Bounds on the magnetization curve of the spin-3/2 Heisenberg antiferromagnet on the plaquette square lattice, J = (1/2, 1)

Spins 3/2 sit on the infinite plaquette square lattice. Its 2D cell has four sites (A1 to A4), and A2(0,−1) is A2 shifted by (0,−1) cells. Each cell's eight bonds form two symmetry classes:
class 1, J₁ = 1/2: A1–A2, A1–A4, A2–A3, A3–A4 (making squares)
class 2, J₂ = 1: A1–A2(0,−1), A1–A4(−1,0), A2–A3(−1,0), A3–A4(0,1) (making squares)
H = Σ J Sᵢ·Sⱼ − h Σ Sᶻᵢ counts each bond once, with ħ = 1. Bound the ground-state energy per site e at every h ≥ 0, and the field h* at which all spins become polarized.

Decimal bounds and ranges are rounded outwards (lower ends down, upper ends up). Gaps come from the rounded bounds.

Let c₁, c₂ be the mean of ⟨S·S⟩ over each class, and m that of ⟨Sᶻ⟩. Then e = (1/2)c₁ + c₂ − hm. A piece with total spin T has Tᶻ ≤ T, so any rising line under its levels, plotted against T, is an operator inequality in Tᶻ. Averaged over the piece's symmetry copies, it holds for these means in any state. S₁, S₂, … are a piece's spins as listed, and a sum of spins shares its letter with its quantum number.

The bond A1–A2 has levels −15/4, −11/4, −3/4, 9/4 at T = 0, 1, 2, 3, so c₁ ≥ max[−15/4, 2m − 15/4, 4m − 19/4, 6m − 27/4].
The bond A1–A2(0,−1) likewise gives c₂ ≥ max[−15/4, 2m − 15/4, 4m − 19/4, 6m − 27/4].
(a) On the square {A1, A3(−1,0), A2, A4(−1,0)} (opposite corners first), K = S₁+S₂, L = S₃+S₄ and T = K+L give K·L = (1/2)T(T+1) − (1/2)L(L+1) − (1/2)K(K+1). Its lowest level for each T is −12, −11, −9, −6, −2, 3, 9 at T = 0, 1, 2, 3, 4, 5, 6, and Tᶻ averages to 4m. So
  2c₁ + 2c₂ ≥ max[−12, 4m − 12, 8m − 13, 12m − 15, 16m − 18, 20m − 22, 24m − 27].
(b) The square {A1, A3(−1,−1), A2(0,−1), A4(−1,0)} (opposite corners first) has the levels of (a), and Tᶻ averages to 4m. So
  4c₂ ≥ max[−12, 4m − 12, 8m − 13, 12m − 15, 16m − 18, 20m − 22, 24m − 27].
(c) On the four-arm star {A1, A2, A4, A2(0,−1), A4(−1,0)}, K = S₂+S₃+S₄+S₅ and T = S₁+K give S₁·K = (1/2)T(T+1) − (1/2)K(K+1) − 15/8. Its lowest level for each T is −9/2, −6, −15/2, −9, −21/2, −5, 3/2, 9 at T = 1/2, 3/2, 5/2, 7/2, 9/2, 11/2, 13/2, 15/2, and Tᶻ averages to 5m. So
  2c₁ + 2c₂ ≥ max[−21/2, (55/2)m − 141/4, (65/2)m − 163/4, (75/2)m − 189/4].

Minimizing e under these, with c₁ ≤ 9/4, c₂ ≤ 9/4 and |m| ≤ 3/2, gives a broken line:
h | optimal c₁, c₂ | optimal m | e ≥
0 to 1/2 | −9/4, −3 | 0 | −33/8
1/2 to 1 | −5/2, −11/4 | 1/4 | −4 − (1/4)h
1 to 3 | −21/8, −21/8 | 5/16 | −63/16 − (5/16)h
3 to 9/2 | −9/4, −9/4 | 1/2 | −27/8 − (1/2)h
9/2 to 6 | −3/2, −3/2 | 3/4 | −9/4 − (3/4)h
6 to 15/2 | −1/2, −1/2 | 1 | −3/4 − h
15/2 to 9 | 3/4, 3/4 | 5/4 | 9/8 − (5/4)h
above 9 | 9/4, 9/4 | 3/2 | 27/8 − (3/2)h
As e is concave in h, and its slope is at least −3/2, only the corners need proof, each by a positive combination of the inequalities. For example:
  h = 0: e = (1/2)c₂ + (1/2)(c₁ + c₂) ≥ −3/2 − 21/8 = −33/8
  h = 9/2: e = (1/2)(c₁ + c₂ − 6m) + (1/2)(c₂ − 3m) ≥ −15/4 − 15/8 = −45/8
  h = 9: e = (1/2)(c₁ − 6m) + (c₂ − 6m) ≥ −27/8 − 27/4 = −81/8

Trial states give upper bounds. In the cone state the spins have azimuth 0° at A1, 180° at A2, 0° at A3, 180° at A4 in every cell, and one polar angle θ. So e ≤ −(27/8) sin²θ + (27/8) cos²θ − (3/2)h cos θ, which is least at cos θ = (1/9)h, up to 1.
State 1 has A1 and A3 down and the rest up: c₁ = −9/4, c₂ = −9/4 and m = 0, so e ≤ −27/8.
State 2 has all spins up: c₁ = 9/4, c₂ = 9/4 and m = 3/2, so e ≤ 27/8 − (3/2)h.

The pieces are added one at a time below. Gaps are relative to 3.375, the size of the trial energy at h = 0. The last column is what the inequalities allow once e is at most the trial energy, before that is rounded.
h | e ≥ from bonds | with (a) | with (b) | with (c) | e ≤ | gap | m over its saturated value
0 | −5.625 | −4.875 | −4.500 | −4.125 | −3.375 (state 1) | 22% | ≤ 0.34
2 | −5.625 | −4.875 | −4.625 | −4.563 | −3.708 (cone) | 25% | ≤ 0.51
4 | −6.125 | −5.625 | −5.375 | −5.375 | −4.708 (cone) | 20% | 0.11 to 0.68
6 | −7.125 | −6.875 | −6.750 | −6.750 | −6.375 (cone) | 11% | 0.33 to 0.84
8 | −9.125 | −8.875 | −8.875 | −8.875 | −8.708 (cone) | 4.9% | 0.65 to 0.95

Above h = 9 the lower bound equals the polarized state's energy, so h* ≤ 9. The cone is lower than that state up to h = 9. So h* = 9 exactly.